Two qubits, and one mode with anisotropic coupling

With Pauli matrices X, Y, Z and an untruncated oscillator a, in units of a's quantum,
H = Z₁ + Z₂ + a†a + [(0.4(X₁ − X₂) + 0.2i(Y₁ − Y₂))a† + h.c.].
Bound the ground energy E from below, by sums of squares and by constraints on the ground state's moments.

Bounds are rounded outwards (lower ones down, upper ones up). Gaps and percentages come from the printed numbers, unless stated otherwise.

H is real and commutes with Z₁Z₂(−1)^(a†a) and the relabelling (2 → 1, 1 → 2, a → −a). A Ritz state with up to 8 quanta gives E ≤ −2.24870330, which is S ≈ 0.249 below the uncoupled level at −2.000. Dropping the square A†A with A = 0.4(X₁ − X₂) + 0.2i(Y₁ − Y₂) + a leaves −0.4 + 1.16(Z₁ + Z₂) + 0.32X₁X₂ + 0.08Y₁Y₂, so E ≥ −2.7324, a gap of 1.9 S.

Any other squares A†A may be dropped too, if what remains acts on the qubits alone. Letting A combine a, a† and qubit operators of the same symmetry gives −2.2586, closing 98% of that gap. Further terms in A, the best pair first, with the runners-up in brackets:
X₁X₂a and X₁X₂a†: −2.2503, 99.7% closed (in their place, the pair with Z₁Z₂a would reach about −2.2507 and that with Y₁Y₂a −2.2517).

Pruned and rounded, such a certificate is H = R + Σ Qᵢⱼvᵢ†vⱼ, with Q positive semidefinite and given by its lower triangle:
v = (X₁ − X₂, i(Y₁ − Y₂), a, a†),
Q = [0.28; −0.24, 0.25; 0.2, −0.01, 0.82; 0.2, −0.21, 0, 0.18].
Expanding reproduces H's terms with oscillators, here up to adjoints and relabelling:
X₁a: 0.2 + 0.2 = 0.4
iY₁a: 0.01 − 0.21 = −0.2
a†a: 0.82 + 0.18 = 1
What remains is R = −1.24 + 0.52(Z₁ + Z₂) + 0.56X₁X₂ + 0.5Y₁Y₂, whose lowest eigenvalue gives E ≥ −2.3. This short version closes 89% of the first gap.

Allowing every A that is linear in the oscillator is the same as minimizing ⟨H⟩ over moments of degree 2 with all ⟨A†A⟩ ≥ 0, and gives −2.248730. An eigenstate also has ⟨[H, O]⟩ = 0, which that optimum violates. For example, with shares from unrounded bounds:
[H, X₁a] = −0.4 + 0.2Z₁ + 0.4X₁X₂ + 0.2iX₁Y₂ − X₁a + 2iY₁a − 0.4(Z₁a² − Z₁a†a) has the mean 3.5e-4. Imposed alone, it closes under 1% of what is left.
[H, iY₁Z₂a] = 0.2Z₂ + 0.2iY₁X₂ − 0.4(Y₁Y₂ + Z₁Z₂) + 2X₁Z₂a − iY₁Z₂a − 0.4i(Y₁X₂a² − Y₁X₂a†a) − 0.8(Y₁Y₂a² + Y₁Y₂a†a + Z₁Z₂a² + Z₁Z₂a†a) has the mean 3.5e-4. Imposed alone, it closes under 1% of what is left.
A ground state has ⟨O†[H, O]⟩ ≥ 0 as well, since O cannot lower its energy. One case limits the fourth moment:
O = a²: ⟨0.8(X₁a†²a − X₂a†²a) + 0.4i(Y₁a†²a − Y₂a†²a) + 2a†²a²⟩ ≤ 0.

In the table O runs over the products whose commutator fits the degree, and ⟨Oᵢ†[H, Oⱼ]⟩ is a positive matrix.
constraints | moments | lower bound | gap/S | time
degree 2: squares | 19 | −2.248730 | 1.1e-4 | 10 ms
and [H, O] | 19 | −2.248717 | 5.5e-5 | 10 ms
and O†[H, O] | 19 | −2.248717 | 5.5e-5 | 40 ms
degree 4: squares alone | 44 | −2.248730 | 1.1e-4 | 30 ms
and O†[H, O] for O = a² | 44 | −2.2487072 | 1.6e-5 | 30 ms
and [H, O] | 44 | −2.2487050 | 6.8e-6 | 40 ms
and O†[H, O] | 44 | −2.24870332* | 8.0e-8 | 90 ms
*Proved, but the solver was too inaccurate to tell whether these constraints give more.
Squares of degree 4 alone gain nothing, as their quartic terms cannot cancel. The solver's residuals are bounded with the ground state's ‖aᵏψ‖ ≤ 1.2ᵏ, which follows from taking those powers for O. Maximizing ⟨H⟩ under the last row's constraints gives E ≤ −2.2487032 with no trial state.

With ⟨H⟩ held below the Ritz bound, the sixth row encloses these moments of the equal mixture of ground states:
moment | first row's optimum (uncertified) | proved
⟨Z₁⟩ | −0.914 | [−0.9139, −0.9138]
⟨X₁a⟩ | −0.232 | [−0.2317, −0.2315]
⟨iY₁a⟩ | 0.183 | [0.1827, 0.1829]
⟨a²⟩ | 0.112 | [0.1121, 0.1122]
⟨a†a⟩ | 0.096 | [0.0958, 0.0959]